3 bosons with Coulomb, linear and harmonic forces in 3D

In the 3D continuum (ħ = 1), 3 bosons have H = Σ pᵢ²/2 + Σ (−1/rᵢⱼ + rᵢⱼ + rᵢⱼ²), with 3 pairs. Bound the lowest energy E at zero total momentum.

Final and intermediate bounds are rounded outwards (lower ones down, upper ones up), with their coefficients rounded in the safe direction. Gaps come from the printed numbers.

1. Hall and Post's identity. At zero total momentum Σ pᵢ² = Σ (pᵢ − pⱼ)²/3, so H is 2/3 of a sum over pairs of h = −∇² − 3/(2r) + 3r/2 + 3r²/2.

2. A Coulomb envelope. Positive powers of r are convex in 1/r, so they lie above their tangents, and −∇² − g/r ≥ −g²/(2ℓ + 2)² at angular momentum ℓ.
Touching at r = 0.66, h ≥ −∇² + 3.9402 − 3.015888/r ≥ 3.9402 − 3.015888²/4 ≥ 1.6663.
So E ≥ 2·1.6663 ≥ 3.332.

3. Local energies. If φu > 0 and Q = r(h − ε)(φu)/φ ≥ 0, then h ≥ ε at that angular momentum, by Barta's inequality. The polynomial u is the series solution of Q = 0, cut off and rounded down.
ε = 2.74, φ = exp(−1.2r − 0.48r²): Q = −ru″ − (2 − 2.4r − 1.92r²)u′ + (0.9 − 1.3r − 0.804r² + 0.5784r³)u.
Then u = 1 + 0.45r gives Q ≥ 0.185r − 0.525r² + 0.216r³ + 0.260r⁴ ≥ r(r − 0.59)²(0.522 + 0.260r), term by term.
ε = 2.81, φ = exp(−1.6r − 0.48r²): Q = −ru″ − (2 − 3.2r − 1.92r²)u′ + (1.7 − 2.49r − 1.572r² + 0.5784r³)u.
Then u = 1 + 0.85r + 0.279r² gives Q ≥ 0.001r + 0.2034r² − 0.3812r³ + 0.05305r⁴ + 0.1613r⁵ ≥ r²(r − 0.79)²(0.307 + 0.1613r), term by term.
ε = 2.831, φ = exp(−1.9r − 0.48r²): Q = −ru″ − (2 − 3.8r − 1.92r²)u′ + (2.3 − 3.561r − 2.148r² + 0.5784r³)u.
Then u = 1 + 1.15r + 0.575r² + 0.138r³ gives Q ≥ 0.004r + 0.00135r² + 0.1592r³ − 0.2665r⁴ + 0.03615r⁵ + 0.07981r⁶ ≥ r³(r − 0.92)²(0.183 + 0.07981r), term by term.
The first polynomial gives E ≥ 2·2.74 = 5.48, and the last E ≥ 2·2.831 = 5.662.

4. A trial state. With all 3 in exp(−r²/2), the relative motion has the oscillator energy 3, half of it kinetic, and Σ⟨1/rᵢⱼ⟩ = 3·√(2/π) ≥ 2.3936, Σ⟨rᵢⱼ⟩ = 3·2√(2/π) ≤ 4.7874 and Σ⟨rᵢⱼ²⟩ = 3·3 = 9.

5. The upper bound. Stretching that state by t gives ⟨H⟩ ≤ 3/(2t²) − 2.3936/t + 4.7874t + 9t². At t = 0.505, E ≤ 5.855.

Result: 5.662 ≤ E ≤ 5.855. Relative to the trial state's kinetic energy, (3/2)/0.505² ≈ 5.88, the gaps are 42.9% (Coulomb envelope), 6.4% (first polynomial) and 3.3% (last polynomial). The pair's numerical solution, which guided each ε, would give 5.691 (uncertified).

Second case. 3 bosons have H = Σ pᵢ²/2 + Σ (−2/rᵢⱼ + rᵢⱼ + rᵢⱼ²/4), with 3 pairs.

1. Hall and Post's identity. At zero total momentum Σ pᵢ² = Σ (pᵢ − pⱼ)²/3, so H is 2/3 of a sum over pairs of h = −∇² − 3/r + 3r/2 + 3r²/8.

2. A Coulomb envelope.
Touching at r = 0.6, h ≥ −∇² + 2.205 − 3.702/r ≥ 2.205 − 3.702²/4 ≥ −1.2213.
So E ≥ 2(−1.2213) ≥ −2.443.

3. Local energies.
ε = −0.70, φ = exp(−1.8r − 0.24r²): Q = −ru″ − (2 − 3.6r − 0.96r²)u′ + (0.6 − 1.1r − 0.228r² + 0.1446r³)u.
Then u = 1 + 0.3r gives Q ≥ 0.16r − 0.27r² + 0.0762r³ + 0.0433r⁴ ≥ r(r − 0.970)²(0.1602 + 0.0433r), term by term.
ε = −0.669, φ = exp(−2r − 0.24r²): Q = −ru″ − (2 − 4r − 0.96r²)u′ + (1 − 1.891r − 0.42r² + 0.1446r³)u.
Then u = 1 + 0.5r + 0.1015r² gives Q ≥ 0.028r² − 0.062457r³ + 0.02967r⁴ + 0.014676r⁵ ≥ r²(r − 0.70)²(0.0502 + 0.014676r), term by term.
The first polynomial gives E ≥ 2(−0.70) = −1.4, and the last E ≥ 2(−0.669) = −1.338.

4. A trial state. As in the last case.

5. The upper bound. Stretching that state by t gives ⟨H⟩ ≤ 3/(2t²) − 4.7872/t + 4.7874t + 9t²/4. At t = 0.47, E ≤ −0.648.

Result: −1.338 ≤ E ≤ −0.648. Relative to the trial state's kinetic energy, (3/2)/0.47² ≈ 6.79, the gaps are 26.4% (Coulomb envelope), 11.1% (first polynomial) and 10.2% (last polynomial). The pair's numerical solution would give −1.321 (uncertified).

Third case. 3 bosons have H = Σ pᵢ²/2 + Σ (1/rᵢⱼ + 2rᵢⱼ + rᵢⱼ²/2), with 3 pairs.

1. Hall and Post's identity. At zero total momentum Σ pᵢ² = Σ (pᵢ − pⱼ)²/3, so H is 2/3 of a sum over pairs of h = −∇² + 3/(2r) + 3r + 3r²/4.

2. A Coulomb envelope.
Touching at r = 0.92, h ≥ −∇² + 7.4244 − 2.207232/r ≥ 7.4244 − 2.207232²/4 ≥ 6.2064.
So E ≥ 2·6.2064 ≥ 12.412.

3. Local energies.
ε = 7.3, φ = exp(−r − 0.34r²): Q = −ru″ − (2 − 2r − 1.36r²)u′ + (3.5 − 6.26r + 1.64r² + 0.2876r³)u.
Then u = 1 + 1.75r gives Q ≥ 3.365r − 6.935r² + 3.157r³ + 0.5033r⁴ ≥ r(r − 0.904)²(4.066 + 0.5033r), term by term.
ε = 7.51, φ = exp(−1.6r − 0.34r²): Q = −ru″ − (2 − 3.2r − 1.36r²)u′ + (4.7 − 8.03r + 0.824r² + 0.2876r³)u.
Then u = 1 + 2.35r + 1.75r² gives Q ≥ 0.035r + 4.574r² − 7.069r³ + 2.117r⁴ + 0.5033r⁵ ≥ r²(r − 1.177)²(3.3017 + 0.5033r), term by term.
ε = 7.59, φ = exp(−1.9r − 0.34r²): Q = −ru″ − (2 − 3.8r − 1.36r²)u′ + (5.3 − 9.16r + 0.416r² + 0.2876r³)u.
Then u = 1 + 2.65r + 2.49r² + 0.988r³ gives Q ≥ 0.015r + 0.011r² + 1.854r³ − 3.222r⁴ + 1.127r⁵ + 0.2841r⁶ ≥ r³(r − 1.03)²(1.712 + 0.2841r), term by term.
ε = 7.62, φ = exp(−2.2r − 0.34r²): Q = −ru″ − (2 − 4.4r − 1.36r²)u′ + (5.9 − 10.42r + 0.008r² + 0.2876r³)u.
Then u = 1 + 2.95r + 3.32r² + 1.84r³ + 0.494r⁴ gives Q ≥ 0.045r + 0.005r² + 0.0112r³ + 0.8183r⁴ − 1.491r⁵ + 0.5331r⁶ + 0.1420r⁷ ≥ r⁴(r − 1.00)²(0.817 + 0.1420r), term by term.
The first polynomial gives E ≥ 2·7.3 = 14.6, and the last E ≥ 2·7.62 = 15.24.

4. A trial state. With all 3 in exp(−r²/2), the relative motion has the oscillator energy 3, half of it kinetic, and Σ⟨1/rᵢⱼ⟩ = 3·√(2/π) ≤ 2.3937, Σ⟨rᵢⱼ⟩ = 3·2√(2/π) ≤ 4.7874 and Σ⟨rᵢⱼ²⟩ = 3·3 = 9.

5. The upper bound. Stretching that state by t gives ⟨H⟩ ≤ 3/(2t²) + 2.3937/t + 9.5748t + 9t²/2. At t = 0.67, E ≤ 15.350.

Result: 15.24 ≤ E ≤ 15.350. Relative to the trial state's kinetic energy, (3/2)/0.67² ≈ 3.34, the gaps are 88.0% (Coulomb envelope), 22.5% (first polynomial) and 3.3% (last polynomial). The pair's numerical solution would give 15.310 (uncertified).